Bose–Hubbard model on the honeycomb lattice at fixed chemical potential: moment bootstrap

Each site of the infinite honeycomb lattice holds any number of bosons, n = b†b. A site has 3 neighbours.
H = −Σ_⟨ij⟩ (b_i†b_j + h.c.) + Σ n_i(n_i − 1).
Bound e, the lowest energy per site over all particle numbers.

Bounds and proved ranges are rounded outwards (lower ends down, upper ends up). Gaps come from the rounded bounds.

For a first lower bound, dropping (b_i − b_j)†(b_i − b_j) ≥ 0 from every bond leaves n(n − 1) − 3n on each site. For n = 0, 1, 2, … this convex function starts 0, −3, −4, −3, 0, so e ≥ −4.

Trial states give the upper bounds −2.679 from a mean-field product with ⟨n⟩ = 1.71 and |⟨b⟩| = 1.27; −2.711 from a product of clusters of 4 sites.

The bootstrap works with the moments of a large periodic lattice's ground state, which stays a ground state when averaged over the space group, complex conjugation and the global phase. Let 1 be a neighbour of site 0, and average over the choices. Then
e = ⟨b†²b²⟩ − 3⟨b₀†b₁⟩.
Minimizing this under constraints that the ground state obeys gives a lower bound. For any operators O, the matrix ⟨O†O′⟩ is positive (positivity), and ⟨[H, O]⟩ = 0 (stationarity). As no O can lower the energy, the matrix G(O, O′) = ½⟨O†[H, O′] + O′†[H, O]⟩ is positive too (stability). For example,
G(b, b) = −2⟨b†²b²⟩ + 3⟨b₀†b₁⟩
G(b†, b†) = 4⟨n⟩ + 2⟨b†²b²⟩ − 3⟨b₀†b₁⟩
G(n, n) = 3⟨b₀†b₁⟩
G(b², b²) = −2⟨b†²b²⟩ − 4⟨b†³b³⟩ + 6⟨b₀†²b₀b₁⟩
G(b†b², b†b²) = −2⟨b†²b²⟩ − 6⟨b†³b³⟩ − 2⟨b†⁴b⁴⟩ + 6⟨b₀†²b₀b₁⟩ + 3⟨b₀†³b₀²b₁⟩
G(b†², b†²) = 4 + 32⟨n⟩ + 26⟨b†²b²⟩ + 4⟨b†³b³⟩ − 12⟨b₀†b₁⟩ − 6⟨b₀†²b₀b₁⟩
G(b, b†b²) = −2⟨b†²b²⟩ − 2⟨b†³b³⟩ + 3⟨b₀†²b₀b₁⟩

The first rung is positivity for the operators 1, b₀², b₀³, and b, b† and n on site 0 and its 3 neighbours. Later rungs add stationarity and stability, which grow with the moments in use, and these groups of operators with their adjoints (not counting any that the first rung has):
hops (24 operators): b_i†b_j, n_j on bonds with an end within one step
far (30 operators): b within three steps
two-step (18 operators): b_i†b_k for two-step paths that contain site 0
cubics (104 operators): b_i, n_i b_i, n_i b_j, b_i†b_j² on the hops' bonds
pairs (37 operators): b_i², b_i b_j there
quartics (55 operators): b_i†²b_i², b_i†²b_i b_j, n_i n_j there
integers: ⟨O†(n₀ − m)(n₀ − m − 1)O′⟩ is positive, for m = 0…3 and O of degree 2 or less
Each dual certificate is checked in interval arithmetic. Its residual is controlled by a priori bounds ⟨b†ᵏbᵏ⟩ ≤ 2.5, 3.8, 7.3, 16, … for k = 1, 2, …, which follow from G(bᵏ, bᵏ) ≥ 0.

Each row keeps the earlier constraints. Where there was a choice, the first column shows the gap that each candidate would leave, and the best was taken. Gaps to −2.711 are relative to the size of the best trial state's hopping energy, which is 4.86.
gap if added | added | moments | largest matrix | e ≥ | gap | seconds (other candidates excluded)
– | first rung | 7 | 5 | −4.001 | 27% | 0.02
– | stationarity and stability | 11 | 5 | −4.001 | 27% | 0.02
hops 4.4%, far 27%, two-step 13%, cubics 8.9%, pairs 27%, quartics 22%, integers 27% | hops | 111 | 29 | −2.926 | 4.4% | 0.07
far 4.4%, two-step 3.7%, cubics 2.8%, pairs 3.8%, quartics 2.7%, integers 4.4% | quartics | 316 | 84 | −2.842 | 2.7% | 0.4
far 2.6%, two-step 2.3%, cubics 2.2%, pairs 2.7%, integers 2.4% | cubics | 1182 | 84 | −2.820 | 2.2% | 4
far 2.1%, two-step 2.2%, pairs 2.2%, integers 2.2% | far | 1296 | 84 | −2.813 | 2.1% | 6
two-step 2.0%, pairs 2.1%, integers 2.1% | two-step | 1470 | 102 | −2.807 | 2.0% | 8
pairs 2.0%, integers 2.0% | integers | 1560 | 102 | −2.807 | 2.0% | 11
– | pairs | 1641 | 102 | −2.807 | 2.0% | 10
The last rung has 117 stationarity equations. Its gap is 3.3% without stability, 2.8%* without quartics, 2.3% without cubics, 2.3% without hops, 2.2% without far, 2.1% without two-step and still 2.0% without any one of stationarity, integers or pairs. An asterisk means that the solver stalled short of the optimum, and the entry is the best that was certified with those constraints or some of them.

Some optimal moments of the first and last rungs follow. They are uncertified, and quantities at an optimum use their unrounded values. Extremizing a moment on the last rung, with the energy held below the best trial state's, proves a range for it. A dash marks a first-rung moment that isn't in e, or a range that wasn't calculated.
moment | first rung | last rung | proved range
⟨n⟩ | 2.00 | 1.75 | 1.65 to 1.81
⟨b†²b²⟩ | 2.00 | 2.20 | 1.95 to 2.35
⟨b₀†b₁⟩ | 2.00 | 1.67 | 1.55 to 1.72
⟨n₀n₁⟩ | – | 2.910 | –
⟨b†³b³⟩ | – | 1.894 | –
At the last optimum, G(b, b†b²)² ≤ G(b, b) G(b†b², b†b²) reads 0.907² ≤ 0.610 × 3.94. The density is strictly between 1 and 2, which excludes a Mott insulator of integer filling. Maximizing e under the same constraints, with no trial state, gives e ≤ −0.523. In all, −2.807 ≤ e ≤ −2.711. Fitted to the last rung's moments, the operator A ≈ b₀ + 0.25n₀b₀ − 0.44 Σ_j b_j + 0.024n₀ Σ_j b_j − 0.036 Σ_j n_j b_j has ⟨A†A⟩ = 0.0011 before rounding, against 1.8 for its first term alone, so its square is a nearly tight constraint.

With stationarity, stability, hops, quartics and cubics added, at other chemical potentials:
coefficient of Σ n | e ≥ | trial state's e | ⟨n⟩
1 | −1.327 | −1.248 | 1.08 to 1.29
1/2 | −2.007 | −1.915 | 1.35 to 1.56
−1/2 | −3.77 | −3.65 | 1.89 to 2.09
−1 | −4.84 | −4.71 | 2.15 to 2.35